Six protons in the 0h11/2 shell with an attraction in J = 2 pairs alone: bounds on the lowest I = 2 level

Six protons occupy one j = 11/2 orbit, a finite basis of 12 states. In MeV,
H = −n₂,
where n_J counts the pairs of angular momentum J = 0, 2, …, 10. The lowest level thus has as many J = 2 pairs as its quantum numbers permit. Bound E, the lowest of the four levels with total spin I = 2.

Bounds are rounded outwards (lower ones down, upper ones up), and the certificate's collected terms down. Gaps and percentages come from the printed numbers.

⟨H⟩ depends only on the mean n_J ≥ 0, so minimizing it under any conditions that every state obeys bounds E from below. There are 6·5/2 = 15 pairs, so E ≥ 15·(−1) = −15. Written as a sum over pairs, I² fixes X = 6 n₂ + 20 n₄ + 42 n₆ + 72 n₈ + 110 n₁₀ at I(I + 1) + 6·4·j(j + 1) = 6 + 858 = 864. These sum rules give −7.558, at n₂ = 393/52 and n₁₀ = 387/52.

The square of the rank-k multipole operator (k = 2, …, 11) can't be negative. Recoupled into pairs, it is G_k = 6 + 2 Σ R_k(J) n_J ≥ 0, with R_k(J) = −12{11/2 11/2 J; 11/2 11/2 k} (a 6j symbol). With v particles unpaired (the seniority), the quasi-spin Casimir gives n₀ = (6 − v)(8 − v)/24. The levels divide into 1 with v = 2, 2 with v = 4 and 1 with v = 6, so n₀ ≤ 1.

Of these 11 inequalities the minimum violates four. Each step imposes the violated one that raises the bound most. Bounds come from the unrounded minima.
1. G₃ = 6 − (6006 n₀ + 3198 n₂ − 1058 n₄ − 2730 n₆ + 294 n₈ + 2574 n₁₀)/3003 is −8.43 there. Imposing G₃ ≥ 0 gives E ≥ −4.661, at n₂ = 261/56, n₆ ≈ 4.43 and n₁₀ ≈ 5.91. In its place, G₁₁ (which was −3.1) would give −4.949, G₈ (which was −2.0) would give −6.887 and G₆ (which was −0.37) would give −7.404.
2. G₈ = 6 + (4862 n₀ − 2482 n₂ + 1921 n₄ − 1335 n₆ − 1173 n₈ − 77 n₁₀)/2431 is −1.38 there. Imposing G₈ ≥ 0 gives E ≥ −4.324, at n₂ ≈ 4.32, n₄ ≈ 0.871, n₆ ≈ 3.79 and n₁₀ ≈ 6.01. In its place, G₅ (which was −0.87) would give −4.589.
Now all 11 hold. For a certificate, subtract the conditions with rounded multipliers, collect terms, and give all 15 pairs the lowest coefficient:
H ≥ H − 0.327 G₃ − 0.245 G₈ − 0.00663 (X − 864)
≥ 2.29632 + 0.16400 n₀ − 0.44141 n₂ − 0.44141 n₄ − 0.44119 n₆ − 0.32713 n₈ − 0.44126 n₁₀
≥ 2.29632 − 15·0.44141 ≥ −4.325. The unrounded certificate, which isn't printed, proves the stronger −4.324.
Leaving out one group at a time, the linear program falls to −6.887 without the odd-rank G_k and to −4.589 without the even-rank G_k, and can spare seniority.

Trial states in this sector bound E from above. The one of seniority 2, with n_J ≈ 1.00, 1.86, 2.27, 2.52, 2.81, 4.54, gives E ≤ −1.864. One of greatest G₂, with n_J ≈ 0.97, 1.75, 2.56, 2.50, 2.54, 4.67, gives E ≤ −1.752. The best I = 2 vector in 55 determinants (40 ms), with n_J ≈ 0.33, 2.03, 2.70, 2.82, 2.72, 4.39, gives E ≤ −2.026. The best vector's excess of 2.299 MeV over −4.325 comes from the certificate's terms (multiplier times value in the unrounded state), led by 0.245·3.73 for G₈ (39.7%), 0.327·2.66 for G₃ (37.8%), 0.11428·2.72 for n₈ (13.5%) and 0.60541·0.333 for n₀ (8.8%).

For O of the form a†a†a† (T1) or a†a†a (T2), the three-body terms of O†O + OO† ≥ 0 cancel, which leaves 28 matrix conditions on the n_J, of size ≤ 6. Step 2 violates 18, above all T2 at rank 5/2. That one implies −133 n₀ − 38 n₂ + 157 n₄ + 10 n₆ + 91 n₈ − 73 n₁₀ ≥ 0, where step 2 has −428, and this cut alone gives −3.972. With all 28, a minimum (uncertified) has n_J ≈ 0.08, 3.21, 1.79, 2.89, 2.25, 4.78.
conditions | E ≥ | gap | time
sum rules | −7.558 | 622% | <1 ms
linear program | −4.324 | 258% | 1 ms
+ T1 | −3.781 | 197% | 20 ms
+ T2 | −3.214 | 133% | 50 ms
Gaps to the upper bound are shares of the 0.890 MeV of binding below −1.136, the mean energy of all states. So −3.214 ≤ E ≤ −2.026 MeV, with the lower bound from the T2 row, whose own certificate isn't printed.

Nearby spins have these numbers of levels, two lower bounds and upper bound.
I | levels | linear program | + T1, T2 | E ≤
0 | 3 | −4.363 | −3.162 | −2.022
2 | 4 | −4.324 | −3.214 | −2.026
3 | 3 | −4.284 | −3.218 | −2.043
4 | 6 | −4.229 | −3.182 | −2.637
5 | 3 | −4.148 | −3.135 | −1.611
6 | 7 | −4.052 | −3.067 | −2.838
7 | 4 | −3.939 | −2.967 | −2.322
8 | 6 | −3.811 | −2.831 | −2.151
The ground state lies at or below −2.838. Run on all 17 possible spins, listed or not, the linear program leaves I ≤ 13 for it, the least bound among the rest being −2.667 at I = 14. Adding T1 and T2 leaves I ≤ 7, the least bound among the rest being −2.831 at I = 8.